The Hartree–Fock weight in calicene, from energy moments

Calicene, C₈H₆, has the SMILES C1=CC(=C2C=C2)C=C1, whose order numbers its heavy atoms. It is held planar, with these (y, z) in Å and their images under y → −y: C1 (0.73, −2.14), C2 (1.17, −0.85), C3 (0, 0.02), C4 (0, 1.37), C5 (−0.66, 2.64). Hydrogens lie on the outer bisectors, with C–H = 1.09 Å. Ĥ is the Coulomb Hamiltonian of 8 π electrons (46 more are frozen) in 8 orbitals: π₁² π₂² π₃² π₄² of Hartree–Fock (RHF) in cc-pVDZ, and the 4 virtual π combinations closest to the STO-3G space. Its rounded integrals define a finite-basis problem, not the continuum one. Energies are in mEh, with totals counted from E(RHF) = −306.316 Eh. The Fock levels are π₁ −542 (30% on C4), π₂ −457 (18% each on C1 and C8), π₃ −280 (34% on C3), π₄ −274 (34% each on C2 and C7), π₅ 197 (37% on C4), π₆ 234 (50% each on C5 and C6), π₇ 398 (34% each on C1 and C8) and π₈ 438 (39% on C3). Percentages are uncertified weights of orbitals on atoms and, below, of vectors in excitations i → a of the RHF determinant (only the largest are listed).

ψ is the lowest of 900 ¹A₁ states (in C₂v), with energy E₀. Bound w = |⟨Φ|ψ⟩|², for the RHF determinant Φ, from its Lanczos coefficients a_k (diagonal) and b_k, which encode its energy moments, and a sharp floor under the second level. Bounds are rounded outwards. Widths are taken from the printed bounds; other table entries, intermediate steps and diagnostics use unrounded values.

As exceptions, (V/D)², the share of the variance and the share of the slack come from the printed numbers.

The second ¹A₁ level (38% π₄ → π₆), rounded down, is β = 187. A verified Cholesky factorization of Ĥ − β plus a rank-one term proves that only ψ lies below it (this step needs the whole matrix, and is not timed below). So w is Φ's whole weight below 187. These are the heaviest excitations in ψ, each with the norm V and mean energy D of its part of ĤΦ, and the first-order weight (V/D)² (all uncertified):
excitation | coupling V | energy D | (V/D)² | weight in ψ
π₂ π₄ → π₅ π₇ | 81 | 954 | 0.0072 | 0.012
π₄² → π₅² | 39 | 620 | 0.0040 | 0.0076
π₁ π₃ → π₆² | 59 | 1043 | 0.0032 | 0.0075
π₄² → π₅ π₈ | 53 | 909 | 0.0034 | 0.0075
π₃² → π₅² | 59 | 576 | 0.010 | 0.0071

Their V² make up 27% of the variance, b₁² = 258.87². With a₁ = 0, Cantelli's inequality gives w ≥ 187²/(187² + 258.87²) ≈ 0.342. Next, a₂ = 852.94, so the Ritz values are 426.47 ∓ √(426.47² + 258.87²) = −72.42 and 925.36. As E₀ is below the first, averaging (Ĥ − 925.36)² in Φ gives w ≤ (258.87² + 925.36²)/997.78² ≈ 0.928 (Gauss). For the other side, the pivots of the Lanczos matrix minus β start from d₁ = −187, with d₂ = 852.94 − 187 + 258.87²/187 = 1024.3. Closing the chain with a* = β + b₂²/d₂ = 187 + 398.29²/1024.3 = 341.9 makes β an eigenvalue, with the levels −109.6, 187 and 1117.5 (Gauss–Radau) and the lowest eigenvector (1, −0.4235, 0.3736). No spectrum with these moments has less weight below β (Chebyshev–Markov–Stieltjes), so w ≥ 1/(1 + 0.4235² + 0.3736²) ≈ 0.758.

Repeating this for 9 steps (3 ms to find a_k and b_k), the lowest levels also enclose E₀ (Lehmann, Ritz). The last column uses the uncertified w = 0.8869:
k | a_k | b_k | d_k | a* | E₀ ≥ | E₀ ≤ | w ≥ | w ≤ | width/(1 − w)
1 | 0 | 259 | −187 | −171 | −358.4 | 0 | 0.342 | 1 | 5.8
2 | 853 | 398 | 1024 | 342 | −109.7 | −72.4 | 0.758 | 0.928 | 1.5
3 | 1396 | 641 | 1054 | 576 | −88.4 | −81.0 | 0.859 | 0.905 | 0.41
4 | 1534 | 827 | 958 | 901 | −85.4 | −83.0 | 0.879 | 0.897 | 0.16
5 | 1801 | 912 | 900 | 1112 | −84.65 | −83.85 | 0.8843 | 0.8918 | 0.066
6 | 1851 | 831 | 739 | 1121 | −84.48 | −84.20 | 0.8859 | 0.8890 | 0.027
7 | 1855 | 815 | 734 | 1093 | −84.419 | −84.333 | 0.8865 | 0.8877 | 0.011
8 | 1980 | 926 | 887 | 1155 | −84.401 | −84.371 | 0.88677 | 0.88721 | 0.0039
9 | 2064 | 996 | 910 | 1278 | −84.395 | −84.384 | 0.88686 | 0.88704 | 0.0016

At k = 3, 61% of the slack is in the lower bound, whose spectrum puts 0.070 at 187. The true second level has 0.0034, and the heaviest excited levels have 0.010 at 194 (52% π₃ → π₅), 0.017 at 661 (14% π₁ π₃ → π₆²) and 0.0094 at 719 (16% π₄² → π₅ π₈), uncertified. Lowering β to 51 or −30 would leave w ≥ 0.767 or 0.435. Knowing E₀ = −84.39 would give Eckart's w ≥ 187/271.39 ≈ 0.689, and Gordon's w ≤ 1/(1 + (84.39/258.87)²) ≈ 0.904, and then [0.866, 0.893] at k = 2, [0.8832, 0.8892] at k = 3 and [0.8859, 0.8878] at k = 4.

Varying C3–C4 (moving its two sides rigidly), with new orbitals each time:
C3–C4 | b₁ | a₂ | b₂ | β | w ≥ (Cantelli) | w at k = 2 | w later | heaviest excitation
1.20 Å | 263 | 867 | 415 | 207 | 0.383 | [0.767, 0.928] | [0.8881, 0.8905] at k = 6 | 1.4% π₂ π₄ → π₅ π₇
1.35 Å | 259 | 853 | 398 | 187 | 0.342 | [0.758, 0.928] | [0.8859, 0.8890] at k = 6 | 1.2% π₂ π₄ → π₅ π₇
1.50 Å | 255 | 853 | 385 | 161 | 0.285 | [0.742, 0.930] | [0.8859, 0.8902] at k = 6 | 1.0% π₂ π₃ → π₅ π₇
1.60 Å | 251 | 860 | 376 | 142 | 0.242 | [0.729, 0.932] | [0.8890, 0.8941] at k = 6 | 1.1% π₁² → π₆²